Contact forces on a line: energy bounds for AAB, AAAB, AAAAB and AAAAAB with masses 4 : 3

Particles on a continuous line, at zero total momentum, have H = Σpᵢ²/2mᵢ − Σgᵢⱼ δ(xᵢ − xⱼ), with ħ = 1, masses m_A = 4 and m_B = 3, and couplings g_AA = 3 and g_AB = 2. Like particles are bosons. Bound the bottom E of the spectrum of AAB, AAAB, AAAAB and AAAAAB, and test its stability.

Bounds given as decimals are rounded outwards (lower ones down, upper ones up), and decimal values of ε down. Percentages come from the printed numbers.

Pairs. If the kinetic energy is shared out as Σaᵢⱼpᵢⱼ², with pᵢⱼ conjugate to xᵢ − xⱼ, each attractive pair contributes at least −g²/4a. With μ the reduced mass, the naive a = 1/[2μ(N − 1)], for N particles, drops the pairs' overall motion, and Hall and Post's a = (mᵢ + mⱼ)/(2μΣm) does not. Their optimized version also mixes spectators' momenta into each pᵢⱼ (particles are numbered alphabetically). Percentages are gaps to the best upper bound, relative to its size.
For AAB, the attractive pairs AA and AB get a = (1/8, 7/48) and E ≥ −18 + 2 × (−48/7) = −222/7 (55%), or a = (2/11, 49/264) and E ≥ −99/8 + 2 × (−264/49) ≥ −23.16 (13%). With p₁₂ = (p₁ − p₂)/2 and p₁₃ = (p₁ − p₃)/2 + (1/6)p₂, the shares can be a = (0.2133, 0.1650), rounded down, and E ≥ −22.67 (11%).
For AAAB, the attractive pairs AA and AB get a = (1/12, 7/72) and E ≥ 3 × (−27) + 3 × (−72/7) = −783/7 (86%), or a = (2/15, 49/360) and E ≥ 3 × (−135/8) + 3 × (−360/49) ≥ −72.67 (21%). With p₁₂ = (p₁ − p₂)/2 and p₁₄ = (p₁ − p₄)/2 + (1/6)(p₂ + p₃), the shares can be a = (0.14965, 0.11479), rounded down, and E ≥ −71.24 (19%).
For AAAAB, the attractive pairs AA and AB get a = (1/16, 7/96) and E ≥ 6 × (−36) + 4 × (−96/7) = −1896/7 (106%), or a = (2/19, 49/456) and E ≥ 6 × (−171/8) + 4 × (−456/49) ≥ −165.5 (26%). With p₁₂ = (p₁ − p₂)/2 and p₁₅ = (p₁ − p₅)/2 + (1/6)(p₂ + p₃ + p₄), the shares can be a = (0.1152, 0.08796), rounded down, and E ≥ −162.7 (24%).
For AAAAAB, the attractive pairs AA and AB get a = (1/20, 7/120) and E ≥ 10 × (−45) + 5 × (−120/7) = −3750/7 (121%), or a = (2/23, 49/552) and E ≥ 10 × (−207/8) + 5 × (−552/49) ≥ −315.1 (30%). With p₁₂ = (p₁ − p₂)/2 and p₁₆ = (p₁ − p₆)/2 + (1/6)(p₂ + p₃ + p₄ + p₅), the shares can be a = (0.09366, 0.07128), rounded down, and E ≥ −310.4 (28%).

Orderings. Cut space into the orderings of the particles, and split each contact's g into shares y and y′ for the two orderings that meet there. In one ordering, give the particles numbers u that step up by y from left to right. Completing the squares |∂ᵢΨ + 2mᵢuᵢΨ|², with Σmu shifted to 0, absorbs those shares and leaves the energy ε = −2[Σmu² − (Σmu)²/Σm], so E ≥ min ε. One choice is y = g/2. Another is Barta's, 2mᵢuᵢ = −∂ᵢ ln ψ for ψ = exp(−Σκᵢⱼ|xᵢ − xⱼ|) with κ = μg, and then ε is ψ's local energy. Mirror images are counted together.
For AAB, κ = 6 (AA) and 24/7 (AB).
ordering | ε for y = g/2 | 2mu from ψ | its ε
AAB | −246/11 | −66/7, 18/7, 48/7 | −969/49
ABA | −16 | −66/7, 0, 66/7 | −1089/49
Halving is limited by AAB, where u = (0, 3/2, 5/2) and E ≥ −2[111/4 − (27/2)²/11] = −246/11 (9.4%). Barta's choice is limited by ABA, and gives E ≥ −1089/49 (8.7%).
For AAAB, κ = 6 (AA) and 24/7 (AB).
ordering | ε for y = g/2 | 2mu from ψ | its ε
AAAB | −66 | −108/7, −24/7, 60/7, 72/7 | −2844/49
AABA | −158/3 | −108/7, −24/7, 24/7, 108/7 | −3084/49
Halving is limited by AAAB, where u = (0, 3/2, 3, 4) and E ≥ −2[93 − 30²/15] = −66 (10%). Barta's choice is limited by AABA, and gives E ≥ −3084/49 (4.9%).
For AAAAB, κ = 6 (AA) and 24/7 (AB).
ordering | ε for y = g/2 | 2mu from ψ | its ε
AAAAB | −2724/19 | −150/7, −66/7, 18/7, 102/7, 96/7 | −6234/49
AAABA | −2334/19 | −150/7, −66/7, 18/7, 48/7, 150/7 | −942/7
AABAA | −116 | −150/7, −66/7, 0, 66/7, 150/7 | −6714/49
Halving is limited by AAAAB, where u = (0, 3/2, 3, 9/2, 11/2) and E ≥ −2[867/4 − (105/2)²/19] = −2724/19 (9.3%). Barta's choice is limited by AABAA, and gives E ≥ −6714/49 (4.4%).
For AAAAAB, κ = 6 (AA) and 24/7 (AB).
ordering | ε for y = g/2 | 2mu from ψ | its ε
AAAAAB | −6060/23 | −192/7, −108/7, −24/7, 60/7, 144/7, 120/7 | −11580/49
AAAABA | −5420/23 | −192/7, −108/7, −24/7, 60/7, 72/7, 192/7 | −12060/49
AAABAA | −5100/23 | −192/7, −108/7, −24/7, 24/7, 108/7, 192/7 | −12300/49
Halving is limited by AAAAAB, where u = (0, 3/2, 3, 9/2, 6, 7) and E ≥ −2[417 − 81²/23] = −6060/23 (8.4%). Barta's choice is limited by AAABAA, and gives E ≥ −12300/49 (3.3%).

Best shares. Maximizing min ε, with y + y′ ≥ g at each contact, is a convex problem, whose solution is rounded here. The last column compares its multipliers with the orderings' probabilities in the best one-term trial state shown below, each rounded so that they add up to 1. For AAB:
ordering | y | ε | probability
AAB | 1.5, 0.87 | −20.46 | 0.719 / 0.729
ABA | 1.13, 1.13 | −20.44 | 0.281 / 0.271
So E ≥ −20.46, and with six decimals in y, E ≥ −20.4459 (0.042%, 0.05 s).
For AAAB:
ordering | y | ε | probability
AAAB | 1.5, 1.5, 0.738 | −60.05 | 0.581 / 0.600
AABA | 1.5, 1, 1.262 | −60.06 | 0.419 / 0.400
So E ≥ −60.06, and with six decimals in y, E ≥ −60.048 (0.037%, 0.01 s).
For AAAAB:
ordering | y | ε | probability
AAAAB | 1.5, 1.5, 1.5, 0.607 | −131.3 | 0.496 / 0.517
AAABA | 1.5, 1.5, 0.869, 1.393 | −131.3 | 0.344 / 0.331
AABAA | 1.5, 1.131, 1.131, 1.5 | −131.3 | 0.160 / 0.152
So E ≥ −131.3, and with six decimals in y, E ≥ −131.234 (0.027%, 0.02 s).
For AAAAAB:
ordering | y | ε | probability
AAAAAB | 1.5, 1.5, 1.5, 1.5, 0.475 | −243.1 | 0.437 / 0.460
AAAABA | 1.5, 1.5, 1.5, 0.737, 1.525 | −243.0 | 0.297 / 0.287
AAABAA | 1.5, 1.5, 1, 1.263, 1.5 | −243.1 | 0.266 / 0.253
So E ≥ −243.1, and with six decimals in y, E ≥ −243.003 (0.021%, 0.02 s).

Upper bounds. The state exp(−Σ c × gap between neighbours) is continuous if each rate c depends only on the two groups that the gap separates, and an ordering then has weight Π1/c, as does its mirror image.
For AAB, ψ has c = 66/7 (A|AB) and 48/7 (B|AA), and the weighted mean of its ε gives E ≤ −143/7. Rates (9.4, 7) give −20.4346, and a sum of six such terms gives −20.4374 (0.2 s).
For AAAB, ψ has c = 108/7 (A|AAB), 72/7 (B|AAA) and 132/7 (AA|AB), and the weighted mean of its ε gives E ≤ −60. A sum of six such terms gives −60.026 (0.2 s).
For AAAAB, ψ has c = 150/7 (A|AAAB), 96/7 (B|AAAA), 216/7 (AA|AAB) and 198/7 (AB|AAA), and the weighted mean of its ε gives E ≤ −918/7. A sum of six such terms gives −131.199 (1.0 s).
For AAAAAB, ψ has c = 192/7 (A|AAAAB), 120/7 (B|AAAAA), 300/7 (AA|AAAB), 264/7 (AB|AAAA) and 324/7 (AAA|AAB), and the weighted mean of its ε gives E ≤ −1700/7. A sum of six such terms gives −242.953 (1.0 s).

Result. The same method bounds the fragments, whose energies are the break-up thresholds. For AAB, −20.4459 ≤ E ≤ −20.4374. The thresholds obey E(AA) ≥ −9 and E(AB) ≥ −24/7, so AAB is stable by at least 11. For AAAB, −60.048 ≤ E ≤ −60.026. The thresholds obey E(AAA) ≥ −36.000, E(AAB) ≥ −20.446 and E(AB) + E(AA) ≥ −12.429, so AAAB is stable by at least 24. For AAAAB, −131.234 ≤ E ≤ −131.199. The thresholds obey E(AAAA) ≥ −90.000, E(AAAB) ≥ −60.048, E(AAA) + E(AB) ≥ −39.429 and E(AAB) + E(AA) ≥ −29.446, so AAAAB is stable by at least 41. For AAAAAB, −243.003 ≤ E ≤ −242.953. The thresholds obey E(AAAAA) ≥ −180.000, E(AAAAB) ≥ −131.234, E(AAAA) + E(AB) ≥ −93.429 and E(AAAB) + E(AA) ≥ −69.048, and the rest are no lower than the last, so AAAAAB is stable by at least 62.